The low levels of HeH₁₂¹³⁺ as a centred hexagonal prism

Nucleus 1 (charge 2) is at (0,0,0); nuclei 2–7 (charge 1) are at height z = 1.2, 1.5 from the z axis, at azimuths 0°, 60°, …, 300°; nuclei 8–13 (charge 1) are at height z = −1.2, 1.5 from the z axis, at azimuths 0°, 60°, …, 300°. They are held fixed. An electron in ℝ³, at distances r₁, …, r₁₃ from them, has H = −½Δ − 2/r₁ − 1/r₂ − … − 1/r₁₃ in atomic units. Which levels lie below −5.445, and in what order?

Bounds are rounded outwards (lower ones down, upper ones up). Gaps come from the printed bounds.

The point group D₆h makes the sites within {2–13} equivalent. Its 12 symmetry sectors are named here by a function that belongs to each, about the centroid, (s) being the invariant one and φ the azimuth; (x,y), (xy), (xz) and (xyz) are 2-fold. The second level of (s) is called 2(s). One s orbital on each of the 13 sites spans 2×(s), (x,y), (z), (xy), (xz), (xyz), (cos 3φ) and (z cos 3φ), and the 39 p orbitals span 2×(s), 4×(x,y), 3×(z), 3×(xy), 3×(xz), 3×(xyz), 2×(cos 3φ), (sin 3φ), 2×(z cos 3φ), (z sin 3φ), (sin 6φ) and (z sin 6φ).

The table gives the distances Rᵢⱼ and, from their unrounded values, the potential of the other charges Zⱼ and ⟨H⟩ (rounded up) in each nucleus's own 1s orbital.
site | to 1 | to 2–13 | Σ Zⱼ/Rᵢⱼ | 1s energy
1 | – | 1.92 (×12) | 6.25 | −8.23
2 | 1.92 | 1.5 (×2), 2.4, 2.60 (×2), 2.83 (×2), 3, 3.54 (×2), 3.84 | 5.43 | −5.65

By Birman–Schwinger, the levels below −(3.3)²/2 are as many as the eigenvalues above 3.3 of Σ ZᵢPᵢₙ/n, where Zᵢ is site i's charge and Pᵢₙ projects on its shell n of Sturmians (hydrogen orbitals with exponent 3.3) in the inner product of −½Δ + 5.445. Past shell N, replacing 1/n by 0 can only lower that count, and by 1/(N+1) only raise it. The larger count is finite once 14/(N+1) < 3.3, from N = 4 on. Interval arithmetic gives these numbers of levels in each sector, and of states in all:
N | (s) | (x,y) | (z) | (xz) | others | states | time
2 | ≥0 | ≥0 | ≥0 | ≥0 | ≥0 | ≥0 | 7 ms
3 | ≥0 | ≥0 | ≥0 | ≥0 | ≥0 | ≥0 | 8 ms
4 | 1–4 | 0–2 | 0–3 | 0–1 | 0–5 | 1–21 | 30 ms
6 | 1–2 | 1 | 1 | 0–1 | 0–1 | 4–9 | 70 ms
8 | 2 | 1 | 1 | 1 | 0 | 7 | 0.2 s
So exactly 7 states, not counting spin, lie below −5.445.

Moving the exponent from 3.3 until a count changes encloses each level E.
level | N=4 (60 ms) | N=8 (0.2 s) | N=13 (1.7 s) | functions | last gap/(−E)
1(s) | [−9.84, −6.05] | [−8.33, −8.14] | [−8.262, −8.219] | 521 | 0.5%
2(s) | [−7.53, −3.53] | [−6.21, −6.00] | [−6.148, −6.106] | 521 | 0.7%
1(x,y) | [−7.22, −4.30] | [−6.400, −6.349] | [−6.3875, −6.3805] | 895 | 0.1%
1(z) | [−7.36, −4.40] | [−6.549, −6.501] | [−6.5366, −6.5288] | 509 | 0.1%
1(xz) | [−7.01, −3.30] | [−5.74, −5.60] | [−5.708, −5.690] | 881 | 0.3%
Of 9 pairs of levels in different sectors, these columns order 0, 9 and 9. N = 13 proves 1(s) < 1(z) < 1(x,y) < 2(s) < 1(xz). For the ground level, the first table's −8.23 is a better ceiling.

The first excitation, to 1(z), costs between 1.69 and 1.74.

With all lengths times 2, N = 13 gives 1(s) in [−5.24, −4.99], 1(z) in [−3.672, −3.658], 1(x,y) in [−3.620, −3.606], 2(s) in [−3.663, −3.596] and 1(xz) in [−3.388, −3.349]. These enclosures don't show that any pair changes order.